Lehmann's bounds on four ¹Σg⁺ levels of C₃¹⁶⁺ (line, R = 1 bohr)

Two electrons move in the continuum around fixed nuclei: C(1), C(2) and C(3) lie on a line in that order, with spacing R, where R = 1. In atomic units Ĥ = h₁ + h₂ + 1/r₁₂, with h = −∇²/2 − 6/r_C(1) − 6/r_C(2) − 6/r_C(3). Energies omit the nuclear repulsion, 2·36/1 + 36/2 = 90. The point group is D∞h, of whose rotations about the z axis only multiples of 45° are used to sort the states. In the sector ¹Σg⁺ (totally symmetric), the levels are E₀ ≤ E₁ ≤ …, with each multiplet counted once. Enclose the lowest few together.

Energy bounds are rounded outwards (lower ones and ρ down, upper ones up), and certified gaps are rounded up. Heights above E₀ and their percentages come from the printed bounds.

The states of h below −7.8 are counted by the eigenvalues above 1 of its Birman–Schwinger kernel. Expanding that in 1950 Sturmians, with a bound on the rest, shows that eigenvalue number 25 is at most 0.973, so there are only 24: 6×σg + 4×σu + 3×πu + 2×πg + δg + δu. Gaussian orbitals |i⟩ approximate those, and πg + 2×πu + 3×σg + 2×σu more allow for correlation. Bounds on their residuals prove h ≥ Σ eᵢ|i⟩⟨i| − 7.8(1 − P), where P projects on all 35. These are the main ones used below, with their radius about the centre of charge, their mean inverse distance from each kind of centre (which shows where they sit) and their e:

orbital | √⟨r²⟩ | ⟨1/r_C(1)⟩ | ⟨1/r_C(2)⟩ | e
1σg | 0.321 | 1.04 | 5.86 | −30.085
1σu | 1.01 | 3.21 | 1.04 | −27.129
2σg | 1.01 | 3.21 | 1.20 | −26.996
2σu | 0.723 | 1.35 | 1.85 | −15.994
3σg | 0.85 | 1.14 | 2.04 | −14.537

Without repulsion a configuration has its bare energy, the sum of its e. A state with an electron outside P is only known to lie above −30.085 − 7.8 = −37.885, a ceiling on every bound from these orbitals. Bazley's projection restores part of the repulsion: by Cauchy–Schwarz, 1/r₁₂ is at least the operator that is (Q r₁₂ Q)⁻¹ on a set Q of configurations and 0 elsewhere, so that replacement lowers every level.

Alone in Q, a configuration is lifted by 1/⟨r₁₂⟩, which is less than its true ⟨1/r₁₂⟩, while the others stay at their bare energies. The lowest few are:

sector | configuration | bare | ⟨r₁₂⟩ | bare + 1/⟨r₁₂⟩ | ⟨1/r₁₂⟩
¹Σg⁺ | (1σg)² | −30.085 − 30.085 = −60.170 | 0.3941 | −57.63 | 3.61
¹Σg⁺ | 1σg 2σg | −30.085 − 26.996 = −57.081 | 1.006 | −56.09 | 1.24
¹Σg⁺ | (1σu)² | −27.129 − 27.129 = −54.258 | 1.169 | −53.40 | 2.11
¹Σg⁺ | (2σg)² | −26.996 − 26.996 = −53.992 | 1.166 | −53.13 | 2.09
¹Σg⁺ | 1σg 3σg | −30.085 − 14.537 = −44.622 | 0.8270 | −43.41 | 1.81
¹Σg⁺ | 1σu 2σu | −27.129 − 15.994 = −43.123 | 1.108 | −42.22 | 1.36
¹Σg⁺ | 2σg 3σg | −26.996 − 14.537 = −41.533 | 1.208 | −40.71 | 1.16

That projection supplies a ρ ≤ Eₙ. Take the lowest n Ritz functions ψ of K correlated Gaussians, with upper bounds λ and residuals r = (Ĥ − λ)ψ. If their matrix of (Ĥ − x)(Ĥ − ρ) has k negative eigenvalues, then at least k levels lie between x and ρ, so Eₙ₋ₖ > x. That is Lehmann's bound. Even with half its kinetic energy, h is certified to stay above −60. So with T the electrons' kinetic energy and any s > 0, Ĥ + c ≥ (T + s)/2 for c = 120 + s/2. Dividing the product by Ĥ + c gives a weighted bound, in which (ρ + c)μ takes the place of ‖r‖² when x is near λ, for a certified μ ≥ 2⟨r|(T + s)⁻¹|r⟩. For comparison, "one by one" estimates the gap from applying that to single functions from the top down, each taking as its ρ the better of the result for the level above and Bazley's bound on it.

¹Σg⁺ has 9·10/2 (σg⊗σg) + 6·7/2 (σu⊗σu) + 5·6/2 (πu⊗πu) + 3·4/2 (πg⊗πg) + 1·2/2 (δg⊗δg) + 1·2/2 (δu⊗δu) = 89 configurations. With Q made from the lowest orbitals:

orbitals | size of Q | E₀ ≥ | E₁ ≥ | E₂ ≥ | E₃ ≥ | E₄ ≥
1 | 1 | −57.633 | −57.081 | −54.258 | −53.992 | −44.622
2 | 2 | −57.631 | −57.081 | −53.992 | −53.402 | −44.622
3 | 4 | −57.584 | −55.917 | −53.606 | −51.439 | −44.622
4 | 6 | −57.572 | −55.911 | −53.600 | −51.393 | −44.622
7 | 10 | −57.478 | −55.854 | −53.598 | −51.358 | −43.295
12 | 17 | −57.472 | −55.834 | −53.597 | −51.342 | −43.288
18 | 29 | −57.466 | −55.831 | −53.595 | −51.268 | −43.286
24 | 42 | −57.437 | −55.823 | −53.595 | −51.260 | −43.223
30 | 61 | −57.416 | −55.795 | −53.593 | −51.186 | −43.211
35 | 89 | −57.253 | −55.723 | −53.592 | −50.999 | −43.036

Take n = 4, ρ = −43.04, s = 20 and c = 130. In brackets is each Ritz value's gap to its weighted lower bound, with both rounded outwards:

K | λ₀ | λ₁ | λ₂ | λ₃ | seconds
8 | −55.850 (25.713) | −53.251 (13.412) | −52.288 (13.390) | −49.718 (15.521) | 0.2
16 | −56.736 (3.248) | −55.270 (3.796) | −53.354 (3.802) | −50.239 (6.655) | 0.5
32 | −56.956 (0.602) | −55.491 (0.656) | −53.529 (0.562) | −50.529 (1.022) | 1.4
64 | −56.991 (0.064) | −55.528 (0.072) | −53.556 (0.091) | −50.565 (0.147) | 3.9
128 | −56.9955 (0.0040) | −55.5319 (0.0052) | −53.5608 (0.0064) | −50.570 (0.012) | 14
256 | −56.99574 (0.00047) | −55.53216 (0.00064) | −53.56108 (0.00082) | −50.5706 (0.0013) | 56

At K = 256, the certified gaps compare with the estimates from the matrix's diagonal alone:

level | ‖r‖²/(ρ − λ) | unweighted gap | μ(ρ + c)/(ρ − λ) | weighted gap | one by one
E₀ | 14.4/13.95574 ≈ 1.0 | 1.1 | 7.34×10⁻⁵·86.96/13.95574 ≈ 0.00046 | 0.00047 | 0.0037
E₁ | 16.2/12.49216 ≈ 1.3 | 1.3 | 9.00×10⁻⁵·86.96/12.49216 ≈ 0.00063 | 0.00064 | 0.0035
E₂ | 13.3/10.52108 ≈ 1.3 | 1.3 | 9.79×10⁻⁵·86.96/10.52108 ≈ 0.00081 | 0.00082 | 0.0026
E₃ | 13.4/7.5306 ≈ 1.8 | 1.8 | 0.000108·86.96/7.5306 ≈ 0.0012 | 0.0013 | 0.0012

level | leading configurations (uncertified) | best enclosure | height above E₀
E₀ | (1σg)² 76%, 1σg 2σg 22% | [−56.99621, −56.99574] | —
E₁ | 1σg 2σg 76%, (1σg)² 22% | [−55.53280, −55.53216] | [1.46294, 1.46405] (±0.038%)
E₂ | (1σu)² 53%, (2σg)² 46% | [−53.56190, −53.56108] | [3.43384, 3.43513] (±0.019%)
E₃ | (2σg)² 53%, (1σu)² 45% | [−50.5719, −50.5706] | [6.42384, 6.42561] (±0.014%)